Mean-field theory and entanglement in a compass model in a field on a star with four arms

Each site has a spin ½ with Pauli matrices X, Y, Z, and a string is a product of these. Is the lowest energy of a product of single-site states also a lower bound on the lowest eigenvalue E₀?
  (a) H = −3X₁X₂ − 3Z₁Z₃ − 3Y₁Y₄ − 3X₁X₅ − 2X₁ − 2X₂ − 2X₃ − 2X₄ − 2X₅
  (b) H = 3Y₁Y₂ + 3X₁X₃ + 3Z₁Z₄ + 3X₁X₅ − X₁ − 2X₂ − 2X₃ − 2X₄ − 2X₅ − Z₁ − Z₂ − Z₃ − Z₄ − Z₅

Bounds are rounded outwards (lower ones down, upper ones up). Percentages come from the rounded numbers as printed.

(a) Such a product, with Bloch vectors (xᵢ, yᵢ, zᵢ), has the energy E = −3x₁x₂ − 3z₁z₃ − 3y₁y₄ − 3x₁x₅ − 2x₁ − 2x₂ − 2x₃ − 2x₄ − 2x₅. Each vector has length at most 1, so with one Lagrange multiplier for each site,
  L = 8(x₁² + y₁² + z₁²) + 5x₂² + 2(x₃² + z₃²) + 2(x₄² + y₄²) + 5x₅² ≤ 22,
and completing the squares gives
  2E + L + 10 = 2(x₃ − 1)² + 2(x₄ − 1)² + (1/2)(−3y₁ + 2y₄)² + (7/2)y₁² + (1/2)(−3z₁ + 2z₃)² + (7/2)z₁² + (1/5)(−3x₁ + 5x₂ − 2)² + (1/5)(−3x₁ + 5x₅ − 2)² + (22/5)(x₁ − 1)².
So every product of single-site states, and every mixture of them, has E ≥ −(22 + 10)/2 = −16.

Now allow entanglement, and take these blocks side by side (unnormalized, with Z = 1 on ↑):
  3|↑↑↑⟩ + 4|↑↑↓⟩ + 2|↑↓↑⟩ + 3|↑↓↓⟩ + 3|↓↑↑⟩ + 2|↓↑↓⟩ + 4|↓↓↑⟩ + 3|↓↓↓⟩ on sites 1, 3 and 4, with ⟨X₁⟩ = 17/19, ⟨X₃⟩ = ⟨X₄⟩ = 18/19, ⟨Y₁Y₄⟩ = ⟨Z₁Z₃⟩ = 6/19
  |↑⟩ + |↓⟩ on site 2, with ⟨X₂⟩ = 1
  |↑⟩ + |↓⟩ on site 5, with ⟨X₅⟩ = 1
A term's mean is the product of its parts' means in the blocks. This gives ⟨H⟩ = −3·(17/19) − 3·(6/19) − 3·(6/19) − 3·(17/19) − 2·(17/19) − 2 − 2·(18/19) − 2·(18/19) − 2 = −320/19 ≤ −16.8421. That is 5.3% deeper than the bound on products. So mean-field theory gives no lower bound, and every ground state is entangled.

On any set of mutually anticommuting strings P, Σ⟨P⟩² ≤ 1, because the operator Σ⟨P⟩P has the mean Σ⟨P⟩² and squares to that same number. These inequalities can be added with weights. The weighted sets
  2 × {X₂}
  2 × {Z₁Z₃, X₃}
  3 × {X₁X₂, Z₁Z₃, Y₁Y₄}
  2 × {Z₁Z₃, Y₁Y₄, X₁}
  2 × {Y₁Y₄, X₄}
  2 × {X₅}
  3 × {Z₁Z₃, Y₁Y₄, X₁X₅}
add up to 3⟨X₁X₂⟩² + 10⟨Z₁Z₃⟩² + 10⟨Y₁Y₄⟩² + 3⟨X₁X₅⟩² + 2⟨X₁⟩² + 2⟨X₂⟩² + 2⟨X₃⟩² + 2⟨X₄⟩² + 2⟨X₅⟩² ≤ 16. By Cauchy–Schwarz, with each squared coupling divided by its coefficient in that sum,
  ⟨H⟩² ≤ 16·(9/3 + 9/10 + 9/10 + 9/3 + 4/2 + 4/2 + 4/2 + 4/2 + 4/2) = 1424/5,
so all states have ⟨H⟩ ≥ −16.8761.

Hence −16.8761 ≤ E₀ ≤ −16.8421, a gap of 0.20% of the trial energy's depth below the spectrum's mean (at 0). Numerically (uncertified) E₀ ≈ −16.8628, so the upper bound has 61% of the slack.

(b) Here E = 3y₁y₂ + 3x₁x₃ + 3z₁z₄ + 3x₁x₅ − x₁ − 2x₂ − 2x₃ − 2x₄ − 2x₅ − z₁ − z₂ − z₃ − z₄ − z₅. With
  L = 5(x₁² + y₁² + z₁²) + (5/2)(x₂² + y₂² + z₂²) + (11/2)(x₃² + z₃²) + (5/2)(x₄² + z₄²) + (11/2)(x₅² + z₅²) ≤ 21,
we have
  2E + L + 48684/7315 = (1/10)(5x₂ − 4)² + (1/10)(5x₄ − 4)² + (1/5)(5y₁ + 3y₂)² + (7/10)y₂² + (1/10)(5z₂ − 2)² + (1/22)(11z₃ − 2)² + (1/22)(11z₅ − 2)² + (1/5)(5z₁ + 3z₄ − 1)² + (1/70)(7z₄ − 4)² + (1/22)(6x₁ + 11x₃ − 4)² + (1/22)(6x₁ + 11x₅ − 4)² + (1/209)(19x₁ + 13)².
So every product of single-site states has E ≥ −(21 + 48684/7315)/2 ≥ −13.8277.

Now allow entanglement, and start from the state with X₁ = −1, X₂ = X₃ = X₄ = X₅ = 1. With c = cos θ and s = sin θ, U = exp(iθG/2) has U†PU = cP + i·sPG if P anticommutes with G. Apply U in turn for
  G = Z₁Y₄, c₁ = 12/13, s₁ = −5/13
  G = Z₁Y₂X₅, c₂ = 12/13, s₂ = −5/13
  G = Y₂, c₃ = 12/13, s₃ = 5/13
Only products of the fixed strings have nonzero means in the starting state, so ⟨Y₁Y₂⟩ = c₁s₂ = −60/169, ⟨X₁X₃⟩ = ⟨X₁X₅⟩ = ⟨X₁⟩ = −c₁c₂ = −144/169, ⟨Z₁Z₄⟩ = s₁ = −5/13, ⟨X₂⟩ = c₂c₃ = 144/169, ⟨X₃⟩ = ⟨X₅⟩ = 1, ⟨X₄⟩ = c₁ = 12/13, ⟨Z₁⟩ = ⟨Z₃⟩ = ⟨Z₄⟩ = ⟨Z₅⟩ = 0, ⟨Z₂⟩ = c₂s₃ = 60/169. This gives ⟨H⟩ = 3·(−60/169) + 3·(−144/169) + 3·(−5/13) + 3·(−144/169) + 144/169 − 2·(144/169) − 2 − 2·(12/13) − 2 − 60/169 = −187/13 ≤ −14.3846. That is 4.0% deeper than the bound on products, so the ground state is entangled.

The weighted sets
  1 × {Y₁Y₂, X₁, Z₁}
  2 × {Y₁Y₂, X₂, Z₂}
  1 × {Y₁Y₂, X₁X₃, Z₁}
  2 × {X₃, Z₃}
  2 × {X₄, Z₄}
  2 × {Y₁Y₂, X₁X₃, Z₁Z₄}
  3 × {Y₁Y₂, Z₁Z₄, X₁X₅}
  2 × {X₅, Z₅}
add up to 9⟨Y₁Y₂⟩² + 3⟨X₁X₃⟩² + 5⟨Z₁Z₄⟩² + 3⟨X₁X₅⟩² + ⟨X₁⟩² + 2⟨X₂⟩² + 2⟨X₃⟩² + 2⟨X₄⟩² + 2⟨X₅⟩² + 2⟨Z₁⟩² + 2⟨Z₂⟩² + 2⟨Z₃⟩² + 2⟨Z₄⟩² + 2⟨Z₅⟩² ≤ 15. By Cauchy–Schwarz,
  ⟨H⟩² ≤ 15·(9/9 + 9/3 + 9/5 + 9/3 + 1 + 4/2 + 4/2 + 4/2 + 4/2 + 1/2 + 1/2 + 1/2 + 1/2 + 1/2) = 609/2,
so all states have ⟨H⟩ ≥ −√1218/2 ≥ −17.4500.

Hence −17.4500 ≤ E₀ ≤ −14.3846, a gap of 21% of the trial energy's depth below the spectrum's mean (at 0). Numerically E₀ ≈ −14.7794, so the lower bound has 87% of the slack.